A local energy with a node for a Coulomb-plus-linear potential in three dimensions

(a) A particle in three dimensions has H = −∇² + V with V = r/4 − 1/r (ħ²/2m = 1). E₀ < E₁ < … are its levels among radial states. Bound the excited level E₁.
(b) As in (a), with V = r/4 − 2/r.
(c) As in (a), with V = r/4 − 10/r.

Bounds are rounded outwards (lower ones down, upper ones up). Gaps and percentages come from the rounded numbers as printed.

(a) Here ∇²ψ = ψ″ + 2ψ′/r, with weight r².

Let ξ = P exp(−∫W dr) have one node. States that vanish at ξ's node form a subspace of codimension one, on which Barta's argument works on each side, so E₁ ≥ inf U with U = Hξ/ξ = V + div W − W² + (2WP′ − ∇²P)/P and div W = W′ + 2W/r. W is chosen to cancel the pole, and primes mean d/dr.

Take P = r − 3/2 and W = 2/3. Then
  2WP′ − ∇²P = 4/3 − 2/r = (4/(3r))(r − 3/2)
  V + div W − W² = r/4 − 4/9 + 1/(3r)
  U = r/4 − 4/9 + 5/(3r)
  r(U − 5/6) = r²/4 − 23r/18 + 5/3 = (1/4)(r − 23/9)² + 11/324 ≥ 0
so E₁ ≥ 5/6 > 0.833.

Upper bound. The eigenvalues of H on any two-dimensional subspace, its Ritz values, lie above E₀ and E₁ in turn. Take φ = r^(1/4) e^(−3r/4) and the orthogonal χ = (r − 7/3)φ. Matrix elements are taken as (g, Hh) = ∫(g′h′ + Vgh). Averaging over the normalized φ², ⟨rⁿ⁺¹⟩/⟨rⁿ⟩ = (2n + 7)/3, so ⟨1/r²⟩ = 3/5, ⟨1/r⟩ = 3/5, ⟨r⟩ = 7/3, ⟨r²⟩ = 7 and ⟨r³⟩ = 77/3. Then
  (φ, Hφ) = ⟨r/4 + 9/16 − 11/(8r) + 1/(16r²)⟩ = 7/12 + 9/16 − 33/40 + 3/80 = 43/120
  (φ, Hχ) = ⟨r²/4 − r/48 − 55/16 + 169/(48r) − 7/(48r²)⟩ = 7/4 − 7/144 − 55/16 + 169/80 − 7/80 = 13/45
  (χ, Hχ) = ⟨r³/4 − 29r²/48 − 149r/36 + 349/24 − 161/(18r) + 49/(144r²)⟩ = 77/12 − 203/48 − 1043/108 + 349/24 − 161/30 + 49/240 = 1031/540
  ‖χ‖² = ⟨r² − 14r/3 + 49/9⟩ = 7 − 98/9 + 49/9 = 14/9
The Ritz values solve (E − 43/120)(E − 1031/840) = 169/3150, so E₀ ≤ 111/140 − √((73/168)² + 169/3150) < 0.301 and E₁ ≤ 111/140 + √((73/168)² + 169/3150) < 1.286.

So 0.833 ≤ E₁ ≤ 1.286, a gap of 48% of the spacing E₁ − E₀ (0.936). Numerically (uncertified) E₁ ≈ 1.2251. On the same scale the lower bound misses it by 42%, and the upper by 6.5%.

(b) Take P = r − 1 and W = 1. Then
  2WP′ − ∇²P = 2 − 2/r = (2/r)(r − 1)
  V + div W − W² = r/4 − 1
  U = r/4 − 1 + 2/r
  r(U − 2/5) = r²/4 − 7r/5 + 2 = (1/4)(r − 14/5)² + 1/25 ≥ 0
so E₁ ≥ 2/5 = 0.4.

Upper bound. Take φ = √r·e^(−r) and the orthogonal χ = (r − 2)φ. Averaging over the normalized φ², ⟨rⁿ⁺¹⟩/⟨rⁿ⟩ = (n + 4)/2, so ⟨1/r²⟩ = 2/3, ⟨1/r⟩ = 2/3, ⟨r⟩ = 2, ⟨r²⟩ = 5 and ⟨r³⟩ = 15. Then
  (φ, Hφ) = ⟨r/4 + 1 − 3/r + 1/(4r²)⟩ = 1/2 + 1 − 2 + 1/6 = −1/3
  (φ, Hχ) = ⟨r²/4 + r/2 − 6 + 27/(4r) − 1/(2r²)⟩ = 5/4 + 1 − 6 + 9/2 − 1/3 = 5/12
  (χ, Hχ) = ⟨r³/4 − 8r + 89/4 − 15/r + 1/r²⟩ = 15/4 − 16 + 89/4 − 10 + 2/3 = 2/3
  ‖χ‖² = ⟨r² − 4r + 4⟩ = 5 − 8 + 4 = 1
The Ritz values solve (E + 1/3)(E − 2/3) = 25/144, so E₀ ≤ 1/6 − √((1/2)² + 25/144) = 1/6 − √61/12 < −0.48 and E₁ ≤ 1/6 + √((1/2)² + 25/144) = 1/6 + √61/12 < 0.82.

So 0.40 ≤ E₁ ≤ 0.82, a gap of 29% of the spacing E₁ − E₀ (1.43). Numerically (uncertified) E₁ ≈ 0.770. On the same scale the lower bound misses it by 26%, and the upper by 3.5%.

(c) Take P = r − 39/100 and W = 100/39. Then
  2WP′ − ∇²P = 200/39 − 2/r = (200/(39r))(r − 39/100)
  V + div W − W² = r/4 − 10000/1521 − 190/(39r)
  U = r/4 − 10000/1521 + 10/(39r)
  r(U + 243/40) = r²/4 − 30397r/60840 + 10/39 = (1/4)(r − 1)² + 23r/60840 + 1/156 ≥ 0
so E₁ ≥ −243/40 = −6.075.

Upper bound. Take φ = e^(−5r/2) and the orthogonal χ = (r − 3/5)φ. Averaging over the normalized φ², ⟨rⁿ⁺¹⟩/⟨rⁿ⟩ = (n + 3)/5, so ⟨1/r⟩ = 5/2, ⟨r⟩ = 3/5, ⟨r²⟩ = 12/25 and ⟨r³⟩ = 12/25. Then
  (φ, Hφ) = ⟨r/4 + 25/4 − 10/r⟩ = 3/20 + 25/4 − 25 = −93/5
  (φ, Hχ) = ⟨r²/4 + 61r/10 − 65/4 + 6/r⟩ = 3/25 + 183/50 − 65/4 + 15 = 253/100
  (χ, Hχ) = ⟨r³/4 + 119r²/20 − 2241r/100 + 73/4 − 18/(5r)⟩ = 3/25 + 357/125 − 6723/500 + 73/4 − 9 = −61/50
  ‖χ‖² = ⟨r² − 6r/5 + 9/25⟩ = 12/25 − 18/25 + 9/25 = 3/25
The Ritz values solve (E + 93/5)(E + 61/6) = 64009/1200, so E₀ ≤ −1369/60 < −22.816 and E₁ ≤ −119/20 = −5.95.

So −6.075 ≤ E₁ ≤ −5.950, a gap of 0.66% of the spacing E₁ − E₀ (19.0). Numerically (uncertified) E₁ ≈ −5.9531. On the same scale the lower bound misses it by 0.64%, and the upper by 0.016%.